Ising model on the triangular bilayer, with J₁, J₁′, J₂, J₃, J₄ and J₄′

The infinite triangular bilayer consists of the integer points (x, y, z) with z = 0 or 1, with metric R² = x² + xy + y² + z². Each site has a spin σ = ±1, and H = Σ J σᵢσⱼ, counting each pair once, with couplings labelled by symmetry class.

class | R² | example | pairs per site
1 | 1 | (0,0,0) to (1,0,0), Δz = 0 | 3
1′ | 1 | (0,0,0) to (0,0,1), Δz = ±1 | 1/2
2 | 2 | (0,0,0) to (1,0,1) | 3
3 | 3 | (0,0,0) to (1,1,0) | 3
4 | 4 | (0,0,0) to (2,0,0), Δz = 0 | 3
4′ | 4 | (0,0,0) to (1,1,1), Δz = ±1 | 3

Bound the ground-state energy per site, E₀, for (J₁, J₁′, J₂, J₃, J₄, J₄′) = (10, 8, −3, 3, 1, 2), (3, 2, 2, −1, 1, 1), (6, 5, 2, 5, 3, −3), (6, −4, −4, 2, 4, 1) and (6, 1, −3, 2, 1, 2).

With spatial averages C = ⟨σᵢσⱼ⟩, the energy per site is E = 3J₁C₁ + (1/2)J₁′C₁′ + 3J₂C₂ + 3J₃C₃ + 3J₄C₄ + 3J₄′C₄′. An inequality that holds in every state of a small cluster can be averaged over all the cluster's symmetry images. That makes it a linear constraint on these moments in any configuration, periodic or not. Below, a, b, c, … are the values on a cluster's sites, in order, and brackets give the classes of their pairs. Each step adds a constraint that the last optimum violates, and minimizes E again. The steps were picked from a wider search, with the final certificate known.

For (10, 8, −3, 3, 1, 2), E = 30C₁ + 4C₁′ − 9C₂ + 9C₃ + 3C₄ + 6C₄′. Term by term, E ≥ −61 at the moments (C₁, C₁′, C₂, C₃, C₄, C₄′) = (−1, −1, 1, −1, −1, −1).
On the equilateral triangle a (0,0,0), b (1,0,0), c (0,1,0) [all pairs in class 1], ⟨(a+b+c)²⟩ = 3 + 6C₁ ≥ 1, as the sum is odd, so L₁ = 1 + 3C₁ ≥ 0. It was −2 at the last optimum; now linear programming gives E ≥ −41 at (−1/3, −1, 1, −1, −1, −1).
On the triangle a (0,0,0), b (1,1,0), c (1,0,1) [ac, bc in class 2; ab in 3], (a+b−c)² ≥ 1 gives L₂ = 1 − 2C₂ + C₃ ≥ 0. It was −2; now E ≥ −32 at (−1/3, −1, 0, −1, −1, −1).
On (0,0,0), (1,1,0), (0,0,1) [ac in 1′; ab in 3; bc in 4′], (a+b+c)² ≥ 1 gives L₃ = 1 + C₁′ + C₃ + C₄′ ≥ 0. It was −2; now E ≥ −24 at (−1/3, 1, 0, −1, −1, −1).
On (0,1,0), (1,2,0), (2,0,1) [ab in 3; ac, bc in 4′], (a+b+c)² ≥ 1 gives L₄ = 1 + C₃ + 2C₄′ ≥ 0. It was −2; now E ≥ −23 at (−1/3, −1, 1, 1, −1, −1).
On (0,0,0), (2,0,0), (1,0,1) [ac, bc in 2; ab in 4], (a+b−c)² ≥ 1 gives L₅ = 1 − 2C₂ + C₄ ≥ 0. It was −2; now E ≥ −22 at (−1/3, 0, 0, −1, −1, 0).
On (2,0,0), (0,1,0), (1,2,0) [all pairs in class 3], (a+b+c)² ≥ 1 gives L₆ = 1 + 3C₃ ≥ 0. It was −2; now E ≥ −61/3 at (−1/3, −1/3, 1/3, −1/3, −1/3, −1/3).
On a (0,−1,0), b (−1,0,0), c (1,0,0), d (0,1,0), e (0,0,1) [ab, cd in 1; ae, be, ce, de in 2; ac, bd in 3; ad, bc in 4], ⟨(a+b+c+d−e)²⟩ = 5 + 4C₁ − 8C₂ + 4C₃ + 4C₄ ≥ 1, so L₇ = 1 + C₁ − 2C₂ + C₃ + C₄ ≥ 0. It was −2/3; now E ≥ −56/3 at (−1/3, −2/3, 2/3, 1/3, 1/3, −2/3).
On (0,0,0), (0,1,0), (1,0,1) [ab in 1; ac, bc in 2], (a+b−c)² ≥ 1 gives L₈ = 1 + C₁ − 2C₂ ≥ 0. It was −2/3; now E ≥ −55/3 at (−1/3, −1/3, 1/3, −1/3, 1/3, −1/3).
On a (2,−1,0), b (0,0,0), c (1,1,0), d (0,0,1), e (1,1,1) [bd, ce in 1′; ab, ac, bc, de in 3; ad, ae, be, cd in 4′], ⟨(a+b+c+d+e)²⟩ = 5 + 4C₁′ + 8C₃ + 8C₄′ ≥ 1, so L₉ = 1 + C₁′ + 2C₃ + 2C₄′ ≥ 0. It was −2/3; now E ≥ −17 at (−1/3, −1, 1/3, −1/3, 1/3, 1/3).
The certificate is E + 17 = (17/2)L₁ + 3L₇ + (3/2)L₈ + 3L₉ + (1 + C₁′), in which no term is negative. From above, a search of periodic cells suggests σ = −1 only where x − y + 2z ≡ 0, 1 mod 4 (8-site cell). Per cell 16 of 24, 4 of 4, 8 of 24, 8 of 24, 16 of 24 and 16 of 24 pairs are antiparallel, and the moments are (−1/3, −1, 1/3, 1/3, −1/3, −1/3), so E₀ = −17.
Relative to the ordering energy (a uniformly random configuration’s energy minus this one’s), 17, the gap went 259%, 141%, 88%, 41%, 35%, 29%, 20%, 9.8%, 7.8%, 0, and dropping one constraint reopens it to 100% (L₁), 12% (L₇), 5.9% (L₈) or 7.8% (L₉). The simpler choice of σ = −1 only where y + z ≡ 0 mod 2 (4-site cell) has moments (−1/3, −1, 1/3, −1/3, 1, 1/3), so the certificate's nonzero term is L₇ = 2/3, and it lies 3·(2/3) = 2 above the lower bound.

For (3, 2, 2, −1, 1, 1), E = 9C₁ + C₁′ + 6C₂ − 3C₃ + 3C₄ + 3C₄′. With L₁ to L₉, E ≥ −19 at (−1/3, −1, −1, 1, −1, −1).
On (0,0,0), (2,0,0), (0,1,1) [ac in 2; ab in 4; bc in 4′], (a+b+c)² ≥ 1 gives L₁₀ = 1 + C₂ + C₄ + C₄′ ≥ 0. It was −2; now E ≥ −13 at (−1/3, −1, −1, 1, −1, 1).
On the sites of L₈, (a+b+c)² ≥ 1 gives L₁₁ = 1 + C₁ + 2C₂ ≥ 0. It was −4/3; now E ≥ −11 at (−1/3, −1, −1/3, 1, −1, 1/3).
On (0,0,0), (1,0,0), (0,0,1) [ab in 1; ac in 1′; bc in 2], (a+b+c)² ≥ 1 gives L₁₂ = 1 + C₁ + C₁′ + C₂ ≥ 0. It was −2/3; now E ≥ −31/3 at (−1/3, −1/3, −1/3, 1, −1, 1/3).
On (0,0,0), (2,0,0), (0,1,0) [ac in 1; bc in 3; ab in 4], (a+b−c)² ≥ 1 gives L₁₃ = 1 − C₁ − C₃ + C₄ ≥ 0. It was −2/3, but (−1/3, −1/3, −1/3, 1, −1/3, −1/3) still reaches −31/3.
On a (0,0,0), b (1,0,0), c (0,1,0), d (0,0,1), e (1,0,1) [ab, ac, bc, de in 1; ad, be in 1′; ae, bd, cd, ce in 2], ⟨(a+b+c+d+e)²⟩ = 5 + 8C₁ + 4C₁′ + 8C₂ ≥ 1, so L₁₄ = 1 + 2C₁ + C₁′ + 2C₂ ≥ 0. It was −2/3; now E ≥ −29/3 at (−1/3, 1/3, −1/3, 1, −1/3, −1/3).
On the sites of L₃, (b+c−a)² ≥ 1 gives L₁₅ = 1 − C₁′ − C₃ + C₄′ ≥ 0. It was −2/3; now E ≥ −9 at (−1/3, −1, 1/3, 1, −1/3, −1).
The certificate is E + 9 = (5/3)L₁ + (1/3)L₅ + (4/3)L₁₀ + (4/3)L₁₃ + (8/3)L₁₄ + (5/3)L₁₅. Take σ = −1 only at (0,0,0), (1,0,1), (0,1,1), with periods (1,1,0), (−1,2,0) (6-site cell). Per cell 12 of 18, 3 of 3, 6 of 18, 0 of 18, 12 of 18 and 18 of 18 pairs are antiparallel, which matches the optimum, so E₀ = −9.
Relative to the ordering energy, 9, the gap went 111%, 44%, 22%, 15%, 15%, 7.4%, 0, and dropping one constraint reopens it to 22% (L₁), 11% (L₁₀), 7.4% (L₁₃), 15% (L₁₄) or 7.4% (L₁₅). Dropping just L₅ costs nothing. For general couplings the multipliers are (3J₁ − 2J₁′ + 3J₂ + 3J₃ + 6J₄ − 9J₄′)/3 on L₁, (2J₁′ − 6J₂ − 3J₃ − 3J₄ + 9J₄′)/3 on L₅, (3J₂ + 6J₃ + 6J₄ − J₁′)/3 on L₁₀, (3J₂ + 6J₄ − J₁′ − 3J₃ − 9J₄′)/3 on L₁₃, (5J₁′ − 6J₂ − 12J₃ − 12J₄ + 18J₄′)/6 on L₁₄ and (J₁′ − 3J₂ − 6J₃ − 6J₄ + 9J₄′)/3 on L₁₅. Varying J₄ alone, the proof holds for 1/3 ≤ J₄ ≤ 4/3.

For (6, 5, 2, 5, 3, −3), E = 18C₁ + (5/2)C₁′ + 6C₂ + 15C₃ + 9C₄ − 9C₄′. With L₁ to L₁₅, E ≥ −181/6 at (−1/3, 1/3, −1/3, −1/3, −1, 1).
On the sites of L₄, (a+b−c)² ≥ 1 gives L₁₆ = 1 + C₃ − 2C₄′ ≥ 0. It was −4/3; now E ≥ −145/6 at (−1/3, 1/3, −1/3, −1/3, −1, 1/3).
On a (1,−1,0), b (0,0,0), c (2,0,0), d (0,1,0), e (1,1,0) [ab, bd, ce, de in 1; ac, ad, be, cd in 3; ae, bc in 4], ⟨(a+b+c+d+e)²⟩ = 5 + 8C₁ + 8C₃ + 4C₄ ≥ 1, so L₁₇ = 1 + 2C₁ + 2C₃ + C₄ ≥ 0. It was −4/3; now E ≥ −103/6 at (−1/3, 1/3, −1/3, 1/3, −1, 2/3).
On a (0,0,0), b (2,0,0), c (0,1,0), d (1,−1,1), e (1,1,1) [ac in 1; ad, be, ce in 2; bc in 3; ab, de in 4; ae, bd, cd in 4′], ⟨(a+b+c−d−e)²⟩ = 5 + 2C₁ − 6C₂ + 2C₃ + 4C₄ − 6C₄′ ≥ 1, so L₁₈ = 2 + C₁ − 3C₂ + C₃ + 2C₄ − 3C₄′ ≥ 0. It was −1; now E ≥ −33/2 at (0, 0, −1/2, 0, −1, 1/2).
On a (1,0,0), b (2,0,0), c (0,1,0), d (2,1,0), e (0,2,0), f (1,2,0), g (1,1,1) [ab, ac, bd, ce, df, ef in 1; ag, bg, cg, dg, eg, fg in 2; ad, ae, bc, bf, cf, de in 3; af, be, cd in 4], ⟨(a+b+c+d+e+f+g)²⟩ = 7 + 12C₁ + 12C₂ + 12C₃ + 6C₄ ≥ 1, so L₁₉ = 1 + 2C₁ + 2C₂ + 2C₃ + C₄ ≥ 0. It was −1; now E ≥ −27/2 at (−1/3, −1/3, 0, −1/9, −1/9, 4/9).
The certificate is E + 27/2 = (5/2)L₁₄ + 2L₁₆ + (8/3)L₁₇ + (5/3)L₁₈ + 3L₁₉. Take σ = −1 only where 2x − y + 4z ≡ 0, 1, 3, 6 mod 8 (16-site cell). Per cell 24 of 48, 8 of 8, 24 of 48, 32 of 48, 32 of 48 and 16 of 48 pairs are antiparallel, and the moments are (0, −1, 0, −1/3, −1/3, 1/3), so E₀ = −27/2.
Relative to the ordering energy, 27/2, the gap went 123%, 79%, 27%, 22%, 0, and dropping one constraint reopens it to 6.2% (L₁₄), 14% (L₁₆), 5.6% (L₁₇), 25% (L₁₈) or 22% (L₁₉). The simpler choice of σ = −1 only at (0,0,0), (1,1,0), (0,2,0), (1,0,1), (0,1,1), (0,3,1), with periods (2,−2,0), (1,2,0) (12-site cell) has moments (−1/9, −1, 1/9, −1/3, 1/9, 1/3), so the certificate's nonzero terms are L₁₇ = 2/9, L₁₈ = 4/9 and L₁₉ = 4/9, and it lies (8/3)·(2/9) + (5/3)·(4/9) + 3·(4/9) = 8/3 above the lower bound.

For (6, −4, −4, 2, 4, 1), E = 18C₁ − 2C₁′ − 12C₂ + 6C₃ + 12C₄ + 3C₄′. With L₁ to L₁₉, E ≥ −52/3 at (−1/3, 2/3, 0, 1/3, −1, 0).
On (0,0,0), (2,0,0), (0,2,0) [all pairs in class 4], (a+b+c)² ≥ 1 gives L₂₀ = 1 + 3C₄ ≥ 0. It was −2; now E ≥ −29/2 at (−1/3, 1/2, 1/6, 0, −1/3, −1/2).
On a (0,−1,0), b (1,−1,0), c (−1,0,0), d (0,0,0), e (1,0,0), f (−1,1,0), g (0,1,0), k (0,0,1) [ab, ac, ad, bd, be, cd, cf, de, df, dg, eg, fg in 1; dk in 1′; ak, bk, ck, ek, fk, gk in 2; ae, af, bc, bg, cg, ef in 3; ag, bf, ce in 4], ⟨(a+b+c+2d+e+f+g−k)²⟩ = 11 + 36C₁ − 4C₁′ − 12C₂ + 12C₃ + 6C₄ ≥ 1, so L₂₁ = 5 + 18C₁ − 2C₁′ − 6C₂ + 6C₃ + 3C₄ ≥ 0. It was −4; now E ≥ −37/3 at (−1/3, −1/3, 1/3, 5/9, −1/3, −7/9).
The certificate is E + 37/3 = L₁ + (4/3)L₄ + (7/2)L₅ + (1/3)L₁₅ + 2L₂₀ + (5/6)L₂₁. Take σ = −1 only at (0,0,0), (1,0,0), (0,2,0), (0,0,1), (2,0,1), (0,1,1), with periods (1,1,0), (3,−3,0) (12-site cell). Per cell 24 of 36, 4 of 6, 12 of 36, 8 of 36, 24 of 36 and 32 of 36 pairs are antiparallel, which matches the optimum, so E₀ = −37/3.
Relative to the ordering energy, 37/3, the gap went 41%, 18%, 0, and dropping one constraint reopens it to 1.7% (L₄), 0.54% (L₅), 5.4% (L₁₅), 14% (L₂₀) or 18% (L₂₁). Dropping just L₁ costs nothing. For general couplings the multipliers are (2J₁ + J₁′ − 4J₃ + 2J₄′)/2 on L₁, (J₁′ + 2J₃ + 8J₄′)/6 on L₄, (J₁′ − 6J₂ − 4J₃ + 2J₄′)/4 on L₅, (J₄′ − J₁′ − 2J₃)/3 on L₁₅, (J₂ + 2J₄)/2 on L₂₀ and (4J₃ − J₁′ − 2J₄′)/12 on L₂₁. Varying J₄′ alone, the proof holds for 0 ≤ J₄′ ≤ 6. Below 0 the structure is beaten by σ = −1 only where x − y + 2z ≡ 0, 1 mod 4 (8-site cell), with moments (−1/3, −1, 1/3, 1/3, −1/3, −1/3). Above 6 it is beaten by σ = −1 only at (0,0,0), (1,0,1), (0,1,1), with periods (1,1,0), (−1,2,0) (6-site cell), with moments (−1/3, −1, 1/3, 1, −1/3, −1).

For (6, 1, −3, 2, 1, 2), E = 18C₁ + (1/2)C₁′ − 9C₂ + 6C₃ + 3C₄ + 6C₄′. With L₁ to L₂₁, E ≥ −47/4 at (−1/3, −1/2, 1/3, 1/2, −1/3, −3/4).
On a (1,−1,0), b (2,−1,0), c (0,0,0), d (1,0,0), e (2,0,0), f (0,1,0), g (1,1,0), k (2,1,0), l (0,2,0), m (1,2,0), o (1,0,1), p (2,0,1), r (0,1,1), s (1,1,1), add these lines, whose means follow the arrows:
  4(op + or + ps + rs) + 2(bd + be + cd + cf + de + df + dg + eg + ek + fg + fl + gk + gl) + ab + ac + ad + gm + km + lm → 48C₁
  −2(bo + bp + co + cr + kp + ks + lr + ls) → −16C₂
  8pr + 2(bc + bg + cg + dk + dl + ef + kl) + ae + af + em + fm → 26C₃
  2(bf + bk + ce + cl + el + fk) + ag + dm → 14C₄
  4(ap + ar + mp + mr) → 16C₄′
  4(as + mo) − 2(br + cp + kr + lp) → 0, in a further class 5, with R² = 5
  2(bl + ck) − (ak + al + bm + cm) → 0, in a further class 6, with R² = 7
Over 2¹⁴ states the least sum is −24, so L₂₂ = 12 + 24C₁ − 8C₂ + 13C₃ + 7C₄ + 8C₄′ ≥ 0. It was −1/2; now E ≥ −209/18 at (−1/3, −5/9, 1/3, 5/9, −1/3, −7/9).
The certificate is E + 209/18 = (143/54)L₁ + (25/18)L₄ + (61/18)L₈ + (1/2)L₉ + (19/54)L₂₀ + (5/18)L₂₂. Take σ = −1 only at (0,0,0), (1,0,0), (2,1,0), (0,2,0), (2,2,0), (0,0,1), (2,0,1), (0,1,1), (1,2,1), with periods (3,0,0), (0,3,0) (18-site cell). Per cell 36 of 54, 7 of 9, 18 of 54, 12 of 54, 36 of 54 and 48 of 54 pairs are antiparallel, which matches the optimum, so E₀ = −209/18.
Relative to the ordering energy, 209/18, the gap went 1.2%, 0, and dropping one constraint reopens it to 7.2% (L₁), 1.5% (L₄), 12% (L₈), 0.96% (L₉) or 1.2% (L₂₂). Dropping just L₂₀ costs nothing. As C₄′ = −7/9 + (10/27)L₁ + (13/18)L₄ + (2/9)L₈ + (7/54)L₂₀ − (1/18)L₂₂, any configuration within ε of E₀ has −7/9 − (1/5)ε ≤ C₄′ ≤ −7/9 + (13/25)ε.

The searches whose results were kept took 0.3 s, with candidate clusters and inequalities already listed.